Casimir bounds for Cu₈ as a doubly bridged double cubane

All 8 sites are Cu²⁺ (s = 1/2). H = Σ J Sᵢ·Sⱼ over 14 bonds (model values, cm⁻¹):
J = 100 on 3–6, 4–5
J = 60 on 1–2, 1–3, 1–4, 2–3, 2–4, 5–7, 5–8, 6–7, 6–8, 7–8
J = −20 on 3–4, 5–6
Bound E₀, the lowest of its 256 energies, by splitting H into solvable pieces.

Bounds are rounded outwards (lower ones down, upper ones up). Gaps, the slack and its shares come from the printed numbers.

If H is a sum of pieces, E₀ is at least the sum of their lowest eigenvalues. S(A) sums the spins on the sites A, so S(A)² = Σ s(s+1) + 2Σ Sᵢ·Sⱼ. Two such spins of sizes a and b, coupled to c (written a ⊗ b → c), have S(A)·S(B) = [c(c+1) − a(a+1) − b(b+1)]/2. Images are under the 16 symmetries generated by (7 8), (3 4)(5 6), (1 2) and (1 7)(2 8)(3 5)(4 6).

Minimizing each bond, E₀ ≥ −10×60×(1/2)×(1/2 + 1) − 2×20×(1/2)×(1/2) − 2×100×(1/2)×(1/2 + 1) = −610. That would need S₁·S(2,3,4) = −3×0.75 = −2.25, below its minimum −1.25.

A star is a site with some of its neighbours. A linear program shares the couplings among stars:
  10 S₁·S(2,3,4) ≥ −10×(1/2)×(3/2 + 1) = −12.5; likewise S₂·S(1,3,4), S₇·S(5,6,8) and S₈·S(5,6,7)
  50 S₃·S(1,2,6) ≥ −50×(1/2)×(3/2 + 1) = −62.5; likewise S₄·S(1,2,5), S₅·S(4,7,8) and S₆·S(3,7,8)
  40 S₁·S₂ ≥ −40×(1/2)×(1/2 + 1) = −30; likewise S₇·S₈
  −20 S₃·S₄ ≥ −20×(1/2)×(1/2) = −5; likewise S₅·S₆
Pairs in several pieces get their full J: 40 + 2×10 = 60 on 1–2; 50 + 10 = 60 on 1–3; 2×50 = 100 on 3–6 (and pairs equivalent by symmetry). So E₀ ≥ −4×12.5 − 4×62.5 − 2×30 − 2×5 = −370. No weights do better: ⟨Sᵢ·Sⱼ⟩ = −0.75 on 1–2, 3–6, 4–5, 7–8; −0.25 on 1–3, 1–4, 2–3, 2–4, 5–7, 5–8, 6–7, 6–8; 0.25 on 3–4, 5–6 obeys all such inequalities at this energy. But it makes S(1,2,3)² = 2.25 + 2×(−0.75 − 2×0.25) = −0.25, below its minimum 0.75.

Adding triangles and tetrahedra:
  10 S₃·S(1,2,6) ≥ −10×(1/2)×(3/2 + 1) = −12.5; likewise S₄·S(1,2,5), S₅·S(4,7,8) and S₆·S(3,7,8)
  15 S(1,2,3)² ≥ 15×(1/2)×(3/2) = 11.25; likewise S(1,2,4)², S(5,7,8)² and S(6,7,8)²
  20 S₃·S(1,6) ≥ −20×(1/2)×(1 + 1) = −20 [8 images]
  −20 S₃·S₄ ≥ −20×(1/2)×(1/2) = −5; likewise S₅·S₆
Pairs in several pieces get their full J: 2×30 = 60 on 1–2; 30 + 20 + 10 = 60 on 1–3; 4×20 + 2×10 = 100 on 3–6 (and pairs equivalent by symmetry). Subtract the squares' s(s+1) terms, 180×0.75 = 135. So E₀ ≥ −4×12.5 + 4×11.25 − 8×20 − 2×5 − 135 = −310. Bicliques such as S(1,2)·S(3,4) gain nothing.

S(A)², S(B)² and S(A)·S(B) commute, so mixed pieces are solvable too, bonded or not:
  (100/3) S(3,4)·S(1,2,5,6) + 10 S(3,4)² + (25/3) S(1,2,5,6)² is least at 1 ⊗ 2 → 1: (100/3)×(−3) + 10×2 + (25/3)×6 = −30 [2 images]
  −(100/3) S₃·S(4,5,7,8) + (25/3) S(4,5,7,8)² is least at 1/2 ⊗ 1 → 3/2: −(100/3)×(1/2) + (25/3)×2 = 0 [4 images]
  5 S(1,2,3,4)² ≥ 0; likewise S(5,6,7,8)²
Pairs in several pieces get their full J: 3×50/3 + 10 = 60 on 1–2; 100/3 + 50/3 + 10 = 60 on 1–3; 2×50/3 − 100/3 = 0 on 1–5; 20 + 50/3 + 10 − 2×100/3 = −20 on 3–4; 2×100/3 − 2×100/3 = 0 on 3–5; 2×100/3 + 2×50/3 = 100 on 3–6 (and pairs equivalent by symmetry). Subtract the squares' s(s+1) terms, 280×(3/4) = 210. So E₀ ≥ −2×30 − 210 = −270.

Any state's mean energy bounds E₀ from above. A collinear state with 3, 4, 7, 8 down frustrates 1–2, 7–8 and gives −2×25 − 8×15 − 2×5 + 2×15 = −150. In a coupled state Sᵢ acts as gᵢS(A) (projection theorem), with g = 1 at first. Joining A to B adds the energy K times the product S(A)·S(B), where K = Σ J gᵢgⱼ over the bonds between them:
  Align S(1,2,6) to 3/2: g = 1/3, inner bonds 60×0.25 = 15.
  Align S(4,7,8) to 3/2: g = 1/3, inner bonds 60×0.25 = 15.
  S(1,2,6) with S₃, 3/2 ⊗ 1/2 → 1: product (2 − 3.75 − 0.75)/2 = −1.25, K = 2×60×(1/3) + 100×(1/3) = 220/3, energy −275/3; g scales by (3.75 − 1.25)/2 = 5/4 and −1/4.
  S(1,2,3,6) with S₅, 1 ⊗ 1/2 → 3/2: product (3.75 − 2 − 0.75)/2 = 0.5, K = −20×(5/12) = −25/3, energy −25/6; g scales by (2 + 0.5)/3.75 = 2/3 and 1/3.
  S(1,2,3,5,6) with S(4,7,8), 3/2 ⊗ 3/2 → 0: product (0 − 3.75 − 3.75)/2 = −3.75, K = 4×60×(5/18)×(1/3) − 20×(−1/6)×(1/3) + 100×(1/3)×(1/3) + 2×60×(1/3)×(1/3) = 430/9, energy −1075/6.
So E₀ ≤ 2×15 − 275/3 − 25/6 − 1075/6 = −245, with S = 0.

method | certified E₀ | relative gap to −256.54
14 bonds | ≥ −610.00 | 138%
+ 60 stars | ≥ −370.00 | 44%
+ 10 triangles and tetrahedra | ≥ −310.00 | 21%
+ 7 bicliques | ≥ −310.00 | 21%
8 pieces as above | ≥ −270.00 | 5.2%
SDP, ⟨O†O⟩ ≥ 0 for O linear in the spins (7 moments, <0.1 s) | ≥ −450.01 | 75%
SDP, O quadratic (38 moments, <0.1 s) | ≥ −257.61 | 0.42%
collinear | ≤ −150.00 | 42%
coupled | ≤ −245.00 | 4.5%
diagonalization (blocks ≤ 28, <0.1 s) | −256.55 to −256.54 | 0

Uncertified ⟨Sᵢ·Sⱼ⟩, averaged over images, in the ground state (coupled state in brackets): 0.250 (0.250) on 1–2, −0.427 (−0.382) on 1–3, 0.222 (0.208) on 3–4, −0.363 (−0.417) on 3–6. The last split's slack, −256.54 + 270 = 13.46, divides among its pieces by how far their means in that state (from unrounded correlations) exceed their minima:
piece | mean | minimum | share with images
(100/3) S(3,4)·S(1,2,5,6) + 10 S(3,4)² + (25/3) S(1,2,5,6)² | −26.8 | −30 | 48%
5 S(1,2,3,4)² | 2.63 | 0 | 39%
−(100/3) S₃·S(4,5,7,8) + (25/3) S(4,5,7,8)² | 0.44 | 0 | 13%

Diagonalization finds S = 0 for the ground state. It puts other total spins, led by 1, above −226.30, so at least 30.24 cm⁻¹ higher.